A moment bootstrap for the spinless t–V model on the NbO net at n = 1/2

Spinless fermions move on an infinite three-dimensional lattice with sites A, B and C in each cell. Each cell's bonds, with the far end's cell offset in brackets, are B–A(1,0,0), C–A(1,0,0), A–B(0,1,0), C–B(0,1,0), A–C(0,0,1), B–C(0,0,1). Each site has four bonds.

  H = Σ_bonds [−t T_ij + V q_i q_j],

with T_ij = c†_i c_j + h.c. and q_i = n_i − ½. Here t = 1 and V = −1. There are n = 1/2 fermions per site, or 3/2 per cell, and e is the ground-state energy per site. Which families of operators raise the lower bound on e most?

Bounds on e are rounded outwards (lower ones down, upper ones up), and a tiny safety margin can shift even round values. Gaps and percentages come from the rounded bounds.

For any operators O_a, the matrix ⟨O_a† O_b⟩ is positive semidefinite. The expectation values (moments) of a ground state averaged over the symmetries of H, particle–hole included, obey this. So the least energy of all symmetric moments that do, and that have the given density, is a lower bound, which a sum of squares certifies. Sites are named by position, so B100 is site B of cell (1,0,0). The equation of motion
  [c(A100), H] = −[c(B000) + c(C000) + c(C101) + c(B110)] − [q(B000) + q(C000) + q(C101) + q(B110)] c(A100)
suggests which O to try.

Positive density matrices on single bonds, kept throughout, give e ≥ −1.5001. At that optimum the amplitudes g = ⟨c†_i c_j⟩ around a site have Σg² = 4 × 0.500² ≈ 1.000, above Pauli's limit ⟨n⟩(1 − ⟨n⟩) = 0.500 × 0.500 ≈ 0.250. Operators are taken from windows: those of radius 0 to 3, counted in bonds, around the sites A000 B000 C001 hold 3, 11, 33 and 76 sites. Taking as O every c_i and c†_i in the largest window gives −0.9473. With windows of radius 0, 1, 2 and 3 this bound is −1.2072, −0.9827, −0.9581 and −0.9473.

Upper bounds come from trial states. Uncorrelated sites, filled at random, have energy 0. A Hartree–Fock state with about equal densities on all sites gives e ≤ −0.7784. Separate rods holding 13/18 of the bonds, in matrix-product states of bond dimension 50, give e ≤ −0.6447. A gap is the distance from a lower bound to −0.7784, relative to the energy 0.7784 gained over the uncorrelated sites.

Each round now tries every remaining family and keeps the best. One-site operators fill the window of radius 3, and the others that of radius 2, which has 38 bonds. Here a pair i, j is a bond; a triple i, j, k is any three connected sites; l is two bonds from i. Adjoints are included. The 6-site ρ is the density matrix of the sites A000 B000 C000 C001 B010 A100. A ground state also has ⟨[H, O]⟩ = 0, which is tried for number-conserving O of low degree whose equation needs no new moments. Each entry is the rise of the rounded lower bound, in percent of the distance 0.1689 from −0.9473 to the upper bound, and 0 stands for anything under 0.05.
family | new moments at first | round 1 | round 2
{n_i, c†_i c_j} | 113 | 0 | 5.7
c_i c_j | 35 | 0 | 0
q_i c_j | 108 | 50.3 | kept
q_i q_j | 35 | 0 | 0
c_i c_j c_k | 70 | 0 | 0
c†_i c_l | 314 | 0 | 0
c_i c_l | 157 | 0 | 0
6-site ρ | 39 | 0 | 1.1
⟨[H, O]⟩ = 0 | 0 | no equations | 0.1
Once q_i c_j is in, the gain from {n_i, c†_i c_j} grows from 0% to 5.7%. Once q_i c_j is in, the gain from 6-site ρ grows from 0% to 1.1%.

In the ladder each row adds to those above it. The last columns are some uncertified means at one optimum. Sums and limits use their unrounded values.
added | moments | largest matrix | seconds for this solve alone | lower bound | gap | T_ij | q_i q_j | Σg² | Pauli's limit
bonds only | 2 | 2 | <0.1 | −1.5001 | 93% | 1.000 | −0.250 | 1.000 | 0.250
c_i | 21 | 76 | 0.1 | −0.9473 | 22% | 0.447 | 0.026 | 0.200 | 0.250
q_i c_j | 129 | 152 | 0.7 | −0.8623 | 11% | 0.422 | 0.009 | 0.178 | 0.250
{n_i, c†_i c_j} | 238 | 153 | 2 | −0.8526 | 9.5% | 0.427 | −0.001 | 0.183 | 0.250
all the others at once | 994 | 369 | 14 | −0.8487 | 9.0% | 0.425 | −0.001 | 0.181 | 0.250

From the bound −0.8526 after round 2, leaving out c_i costs 0.1901; q_i c_j costs 0.0947; {n_i, c†_i c_j} costs 0.0097.

The gap 0.0703 of the best bound splits among the terms of H by the difference of their uncertified means:
term | coefficient per site | mean in the bound | in the best trial state | part of the gap
T_ij | −2 | 0.425 | 0.437 | −0.024
q_i q_j | −2 | −0.001 | −0.048 | 0.094

Result: −0.8487 ≤ e ≤ −0.7784, a gap of 9.0%.